Bounds along a uniform stretch of BH₂⁵⁺ (line)

Two electrons move in the continuum around fixed nuclei: H(1), B and H(2) lie on a line in that order, with spacing R. In atomic units Ĥ = h₁ + h₂ + 1/r₁₂ + 10.5/R, with h = −∇²/2 − 1/r_H(1) − 5/r_B − 1/r_H(2), and the last term of Ĥ is the Coulomb energy among the centres. The point group is D∞h, of whose rotations about the z axis only multiples of 45° are used to sort the states. Enclose the lowest singlet and triplet at R = 0.6, 1 and 2, and the two-electron levels between those sizes.

Bounds are rounded outwards (lower ones down, upper ones up), with a²L rounded down and the tangents' coefficients up. Gaps come from the printed numbers.

Certified lower bounds on the lowest few levels of h are:

R | 1σg | 1σu | 2σg | 1πu
0.6 | −15.821 | −6.233 | −5.206 | −5.268
1 | −14.502 | −5.458 | −4.959 | −4.749
2 | −13.505 | −4.261 | −4.153 | −4.069

The electrons' repulsion is positive, so filling those levels gives a lower bound, called bare. Bazley's bound restores part of the repulsion, by the Cauchy–Schwarz inequality 1/r₁₂ ≥ (Q r₁₂ Q)⁻¹ on a set Q of orbital pairs. Correlated Gaussians give the upper bound. If that lies below Bazley's bound ρ on the next level of the same symmetry (or a later one, if several are treated together), their residual, weighted by the inverse kinetic energy, gives a third lower bound (Temple and Lehmann). The lowest singlet has no node and so is totally symmetric, while for other spins the lower bounds are taken over every symmetry and Gaussians are tried in the likeliest. The leading configurations' weights are uncertified. These first tables omit the Coulomb energy among the centres, and give in brackets the gap to the upper bound as a share of the trial function's mean electron repulsion W.

R | lowest singlet found | W | bare | Bazley | ρ | best enclosure
0.6 | ¹Σg⁺ (1σg)² 99% | 2.847 | −31.642 | −28.843 (7.0%) | −19.756 | [−28.6447645, −28.6447495] (0.00053%)
1 | ¹Σg⁺ (1σg)² 99% | 2.814 | −29.004 | −26.266 (8.2%) | −18.315 | [−26.03490663, −26.03489787] (0.00031%)
2 | ¹Σg⁺ (1σg)² 98% | 2.815 | −27.010 | −24.228 (7.0%) | −15.659 (above two levels) | [−24.0310919, −24.0310820] (0.00035%)

R | lowest triplet found | W | bare | Bazley | ρ | best enclosure
0.6 | ³Σu⁺ 1σg 1σu 99% | 1.273 | −22.054 | −20.751 (1.3%) | −17.883 | [−20.734188, −20.734037] (0.012%)
1 | ³Σu⁺ 1σg 1σu 98% | 1.093 | −19.960 | −18.833 (1.3%) | −16.602 | [−18.818426, −18.818269] (0.014%)
2 | ³Σg⁺ 1σg 2σg 97% | 0.827 | −17.766 | −16.784 (1.2%) | −15.689 | [−16.774655, −16.774467] (0.023%)

The other symmetries are above −18.487 at R = 1 and above −16.759700 at 2, so ³Σu⁺ and ³Σg⁺ cross between those sizes.

R | triplet − singlet with Bazley's bounds | with the best
0.6 | [7.8937495, 8.108963] | [7.9105615, 7.9107275]
1 | [7.20189787, 7.447731] | [7.21647187, 7.21663763]
2 | [7.2470820, 7.453533] | [7.2564270, 7.2566249]

Scaling lengths by R turns R²Ĥ into a kinetic energy plus R times a fixed potential, so for the total energy R²E is concave. At each size a, adding the centres' unrounded energy gives totals L ≤ E ≤ U. Chords of a²L bound R²E from below, and the trial function, of kinetic energy T, gives the tangent a²T + a(U − T)R from above. U is raised by 0.0001, which covers the rounding of T for R ≥ a/2.

a | singlet [L, U] | T | a²L | tangent | halfway to the next size
0.6 | [−11.1448, −11.1446] | 22.4007 | −4.0122 | 8.0643 − 20.1271R | E(0.8) ∈ [−15.3, −12.5]
1 | [−15.5350, −15.5347] | 22.0259 | −15.5350 | 22.0259 − 37.5606R | E(1.5) ∈ [−20.2, −15.2]
2 | [−18.7811, −18.7809] | 22.0304 | −75.1244 | 88.1216 − 81.6226R | —

a | triplet [L, U] | T | a²L | tangent | halfway to the next size
0.6 | [−3.2342, −3.2339] | 16.7531 | −1.1644 | 6.0312 − 11.9922R | E(0.8) ∈ [−7.5, −5.6]
1 | [−8.3185, −8.3181] | 15.3481 | −8.3185 | 15.3481 − 23.6662R | E(1.5) ∈ [−12.1, −8.9]
2 | [−11.5247, −11.5243] | 14.6959 | −46.0988 | 58.7836 − 52.4404R | —